SU(2) electrons at fillings 2/5, 2/3 and 3/2 of the n = 2 Landau level, above a metal gate

Electrons with two degenerate flavours on the infinite plane are confined to the n = 2 Landau level, with ν particles per flux quantum. Lengths are in magnetic lengths ℓ, and energies in e²/ℓ. A metal plane at distance 4 gives each charge an opposite image. The pair potential is v(r) = 1/r − 1/√(r² + 64), with transform v̂(k) = 2π(1 − exp(−8k))/k. The level's form factor is F = 1 − x + (1/8)x², with x = k². We bound ε, the least interaction energy per particle less the uniform mean field, over all flavour states, in this projected model.

Bounds are rounded outwards: lower ones and their terms down, and upper ones (the trial states' energies) up. Gaps and percentages come from the printed numbers.

The guiding centres Rⱼ have a structure factor s = ⟨|Σⱼ exp(ik·Rⱼ)|²⟩/N ≥ 0, averaged over angles and without the mean density's peak. Write x = k² and [f] = ∫s f exp(−x/2) dx. A particle has on average aₘ = 2ν − 2(−1)ᵐ + [Lₘ] ≥ 0 partners of relative angular momentum m, with Laguerre's Lₘ(x). Swapping a pair's flavours gives −(−1)ᵐ, so the SU(2) generators' structure factor, also nonnegative, has moments [Lₘ]′ = 3 − (3/2)aₘ for even m and −3 + (1/2)aₘ for odd m. Pairs of holes can't be negative in number either, so aₘ ≥ 12 − 12/ν for odd m and 4 − 4/ν for even m. With U = (1 − x + (1/8)x²)² v̂/(4π), ε = ε₀ + [U]/2, where ε₀ = −½∫U exp(−x/2) dx = −0.34313, rounded down. Since s ≥ 0, any W ≤ U has [W] ≤ [U], and any Y ≥ 0 has [Y] ≥ 0. A certificate is a W whose moment the constraints bound from below. Interval arithmetic proves each inequality for all x > 0.

ν = 2/5.
W = 0.06475L₀ + 0.0395L₂ + 0.0068L₃ + 0.0565L₄ + 0.0075L₅ = 0.17505 − 0.3629x + 0.4739x²/2 − 0.3078x³/6 + 0.094x⁴/24 − 0.0075x⁵/120 ≤ U
Y = 0.0001L₀ ≥ 0

x | 0.5 | 1.2 | 2.4 | 4 | 7 | 9.6 | 15.4
U | 0.1989 | 0.0002 | 0.1492 | 0.2500 | 0.0030 | 1.376 | 29.61
W | 0.0467 | 0.0001 | 0.0847 | 0.1701 | 0.0029 | 1.312 | 29.58
Y | 0.0001 | 0.0001 | 0.0001 | 0.0001 | 0.0001 | 0.0001 | 0.0001

So [W] − [Y]′ = 0.2926 − 0.3501ν + 0.0649a₀ + 0.0395a₂ + 0.0068a₃ + 0.0565a₄ + 0.0075a₅, and ε ≥ −0.34313 + 0.07628 = −0.26685.

ν = 2/3.
W = 0.0515L₀ + 0.03335L₂ + 0.0505L₄ + 0.0047L₅ = 0.14005 − 0.2922x + 0.38335x²/2 − 0.249x³/6 + 0.074x⁴/24 − 0.0047x⁵/120 ≤ U
Y = 0.0002L₀ + 0.0001L₂ = 0.0003 − 0.0002x + 0.0001x²/2 ≥ 0

x | 0.5 | 1.2 | 2.5 | 4 | 7.4 | 9.5 | 15 | 20.3
U | 0.1989 | 0.0002 | 0.1634 | 0.2500 | 0.0364 | 1.255 | 25.76 | 115
W | 0.0369 | 6×10⁻⁶ | 0.0757 | 0.1313 | 0.0338 | 1.165 | 25.17 | 115
Y | 0.0002 | 0.0001 | 0.0001 | 0.0003 | 0.0016 | 0.0029 | 0.0086 | 0.0168

So [W] − [Y]′ = 0.2604 − 0.2801ν + 0.0518a₀ + 0.0335a₂ + 0.0505a₄ + 0.0047a₅, and ε ≥ −0.34313 + 0.03683 = −0.30630.

ν = 3/2.
W = 0.053L₀ + 0.034L₂ + 0.052L₄ + 0.006L₅ = 0.145 − 0.306x + 0.406x²/2 − 0.268x³/6 + 0.082x⁴/24 − 0.006x⁵/120 ≤ U

x | 0.5 | 1.2 | 2.4 | 4 | 7.7 | 9.6 | 17.4
U | 0.1989 | 0.0002 | 0.1492 | 0.2500 | 0.0912 | 1.376 | 55.12
W | 0.0374 | −0.0001 | 0.0718 | 0.1338 | 0.0901 | 1.340 | 54.41

So [W] ≥ 0.04033 + 0.053(a₀ − 4/3) + 0.034(a₂ − 4/3) + 0.052(a₄ − 4/3) + 0.006(a₅ − 4), and ε ≥ −0.34313 + 0.02016 = −0.32297.

Upper bounds come from Hartree–Fock states with full flavours and one partly filled. Uniform occupation f of a flavour gives its particles fε₀.

State | ν = 2/5 | ν = 2/3 | ν = 3/2
uniform occupation | −0.1372 | −0.2287 | −0.2859
stripes | −0.2302 (period 6.2) | −0.2787 (period 6.1) | −0.3122 (period 6.2)
triangular Wigner crystal | −0.2093 | −0.2707 (of holes) | −0.3060
triangular crystal of 2-particle bubbles | −0.2296 | −0.2831 (of holes) | −0.3089
triangular crystal of 3-particle bubbles | −0.2337 | −0.2799 (of holes) | −0.3117
triangular crystal of 4-particle bubbles | −0.2218 | −0.2677 (of holes) | −0.3112

Optimized lower bounds follow, first from the pair constraints up to a given m, and last with one group of them left out.

Constraints | ν = 2/5 | ν = 2/3 | ν = 3/2 | Time
s ≥ 0 alone | −0.3432 | −0.3432 | −0.3432 | –
m ≤ 1 | −0.3432 | −0.3432 | −0.3432 | 0.1 s
m ≤ 3 | −0.3432 | −0.3432 | −0.3432 | 0.1 s
m ≤ 5 | −0.2666 | −0.3056 | −0.3227 | 0.08 s
m ≤ 7 | −0.2663 | −0.3056 | −0.3227 | 0.09 s
m ≤ 11 | −0.2660 | −0.3055 | −0.3226 | 0.2 s
m ≤ 15 | −0.2659 | −0.3055 | −0.3226 | 0.3 s
m ≤ 19 | −0.2659 | −0.3055 | −0.3226 | 0.4 s
m ≤ 19 without aₘ ≥ 0 | −0.3432 | −0.3432 | −0.3226 | –
m ≤ 19 without the flavour channel | −0.2659 | −0.3055 | −0.3226 | –
m ≤ 19 without hole pairs | – | – | −0.3432 | –

With gaps relative to the best trial energy:
At ν = 2/5, −0.2659 ≤ ε ≤ −0.2337 (14%); at maximal polarization, the pair constraints of the one partly filled flavour give ε ≥ −0.2658.
At ν = 2/3, −0.3055 ≤ ε ≤ −0.2831 (7.9%); at maximal polarization, the pair constraints of the one partly filled flavour give ε ≥ −0.2968.
At ν = 3/2, −0.3226 ≤ ε ≤ −0.3122 (3.3%); at maximal polarization, the pair constraints of the one partly filled flavour give ε ≥ −0.3224.

The first amplitudes at the relaxations' optima are uncertified, and 0 means under 0.0005.

m | 0 | 1 | 2 | 3 | 4 | 5 | 6 | 7
pseudopotential Vₘ | 0.391 | 0.248 | 0.263 | 0.207 | 0.231 | 0.155 | 0.124 | 0.105
ν = 2/5: aₘ with pair constraints | 0 | 1.73 | 0 | 0 | 0 | 0 | 0 | 3.61
in the best trial state | 0 | 1.54 | 0 | 0.87 | 0 | 1.00 | 0 | 1.50
ν = 2/3: aₘ with pair constraints | 0 | 2.76 | 0 | 1.89 | 0 | 0 | 4.06 | 1.32
in the best trial state | 0 | 2.52 | 0 | 2.19 | 0 | 2.54 | 0 | 2.81
ν = 3/2: aₘ with pair constraints | 1.33 | 4.73 | 1.33 | 4.17 | 1.33 | 4.00 | 1.95 | 5.14